Building a superpotential for a power-law potential, one function at a time

In the continuum in three dimensions, H = −∇² + V(r) (ħ = 1, mass ½), with V(r) = r³. Bound the lowest level E with ℓ = 0 and with ℓ = 1 by factorizing H. Errors are relative to the kinetic energy.

Bounds are rounded outwards (lower ones down, upper ones up). Errors come from the printed numbers, unless stated otherwise.

For ℓ = 0 and any φ(r), let A = d/dr − 1/r + φ. On reduced radial functions H = A†A + L, where L = V + φ′ + 2φ/r − φ², so E ≥ inf L (Barta), as A†A ≥ 0. If the solution of Au = 0 has a finite norm and energy, it gives the upper bound ⟨L⟩. Maximizing inf L is a convex problem. Of 34 candidate terms, each step adds the one that does best and can be rounded and proved in interval arithmetic, with near ties going to the shorter formula. A few of the others, picked by rank, are compared with it, using unrounded and uncertified optima. The tables give each step's bounds, L at a few radii, and the time to round and prove the lower bound. Errors are measured from the middle of the node count's interval.

1. Alone, r leaves an error of 13%. Using r/√(4 + r²) instead would make it 2.1 times as large, and using r/(4 + r²) instead would make it 3.1 times as large. With φ = 1.3r, L = 3.9 − 1.69r² + r³ ≥ 3.18, tightest at r ≈ 1.1. Here u = r exp(−0.65r²).
2. Adding r/√(4 + r²) removes 98% of the error. That gain would be 98% as large with r e^(−0.25r²), under 1% with √(1 + r) and under 1% with a constant. With φ = 2.48r − 2.627r/√(4 + r²), L = 7.44 − 6.1504r² + r³ − 7.881/√(4 + r²) + 13.02992r²/√(4 + r²) − 6.901129r²/(4 + r²) + 2.627r²/(4 + r²)^(3/2) ≥ 3.4445, tightest at r ≈ 0.78 and 1.6. Here u = r exp(2.627√(4 + r²) − 1.24r²).
3. Adding r e^(−4r²) removes 56% of the error. That gain would be 71% as large with r/(0.25 + r²), under 1% with √(1 + r) and under 1% with a constant. With φ = 2.48r − 2.629r/√(4 + r²) − 0.015r e^(−4r²), L = 7.44 − 6.1504r² + r³ − 7.887/√(4 + r²) + 13.03984r²/√(4 + r²) − 6.911641r²/(4 + r²) + 2.629r²/(4 + r²)^(3/2) − 0.045e^(−4r²) + 0.1944r²e^(−4r²) − 0.07887r²e^(−4r²)/√(4 + r²) − 0.000225r²e^(−8r²) ≥ 3.4479, tightest at r ≈ 0.80 and 1.5.

A validated node count gives 3.4505626 < E < 3.4505627, with a kinetic energy near 2.07.
step | lower | error | upper | error | L(0.2) | L(0.55) | L(0.94) | L(1.4) | L(2) | time
1 | 3.18 | 13% | 3.473 | 1.1% | 3.84 | 3.56 | 3.24 | 3.33 | 5.14 | 7 ms
2 | 3.4445 | 0.29% | 3.450586 | 0.0011% | 3.4850 | 3.4505 | 3.4462 | 3.4464 | 3.4930 | 60 ms
3 | 3.4479 | 0.13% | 3.450588 | 0.0012% | 3.4490 | 3.4491 | 3.4485 | 3.4489 | 3.5000 | 0.1 s

Refitting without one term multiplies the final unrounded error by 200 (r), 97 (r/√(4 + r²)) and 2.3 (r e^(−4r²)). At step 2 the dual optimum (uncertified), the lowest-energy distribution that these terms can't rule out, puts probabilities 0.7383 and 0.2617 at r ≈ 0.7685 and 1.584. Its ⟨r⟩ ≈ 0.982 and ⟨V⟩ ≈ 1.38 compare with the true 0.968 and 1.38.

For ℓ = 1, L = V + φ′ + 4φ/r − φ².

1. Alone, r leaves an error of 8.4%. Using r/√(25 + r²) instead would make it 1.3 times as large, and using r/(25 + r²) instead would make it 1.6 times as large. With φ = 1.4r, L = 7 − 1.96r² + r³ ≥ 5.88, tightest at r ≈ 1.3. Here u = r² exp(−0.7r²).
2. Adding r/√(4 + r²) removes 97% of the error. That gain would be 99.6% as large with r e^(−0.25r²). With φ = 2.43r − 2.368r/√(4 + r²), L = 12.15 − 5.9049r² + r³ − 11.84/√(4 + r²) + 11.50848r²/√(4 + r²) − 5.607424r²/(4 + r²) + 2.368r²/(4 + r²)^(3/2) ≥ 6.182, tightest at r ≈ 1.6. Here u = r² exp(2.368√(4 + r²) − 1.215r²).
3. Adding r e^(−0.04r²) removes 64% of the error. That gain would be 98% as large with r/√(25 + r²). With φ = 2.7r − 1.88r/√(4 + r²) − 0.5054r e^(−0.04r²), L = 13.5 − 7.29r² + r³ − 9.4/√(4 + r²) + 10.152r²/√(4 + r²) − 2.527e^(−0.04r²) + 2.769592r²e^(−0.04r²) − 3.5344r²/(4 + r²) − 1.900304r²e^(−0.04r²)/√(4 + r²) − 0.25542916r²e^(−0.08r²) + 1.88r²/(4 + r²)^(3/2) ≥ 6.1883, tightest at r ≈ 0.97 and 1.8.

A validated node count gives 6.19185411 < E < 6.19185412, with a kinetic energy near 3.72.
step | lower | error | upper | error | L(0.4) | L(0.84) | L(1.2) | L(1.6) | L(2) | time
1 | 5.88 | 8.4% | 6.225 | 0.89% | 6.75 | 6.21 | 5.91 | 6.08 | 7.16 | 10 ms
2 | 6.182 | 0.26% | 6.19199 | 0.0037% | 6.1960 | 6.1844 | 6.1883 | 6.1821 | 6.2347 | 70 ms
3 | 6.1883 | 0.096% | 6.1918607 | 0.00018% | 6.2257 | 6.1896 | 6.1898 | 6.1894 | 6.1938 | 0.1 s

At step 3 the dual optimum (uncertified), the lowest-energy distribution that these terms can't rule out, puts probabilities 0.6895 and 0.3105 at r ≈ 1.005 and 1.788. Its ⟨r⟩ ≈ 1.25 and ⟨V⟩ ≈ 2.47 compare with the true 1.24 and 2.48.

These factorizations alone put the excitation energy between 2.7377 and 2.7440.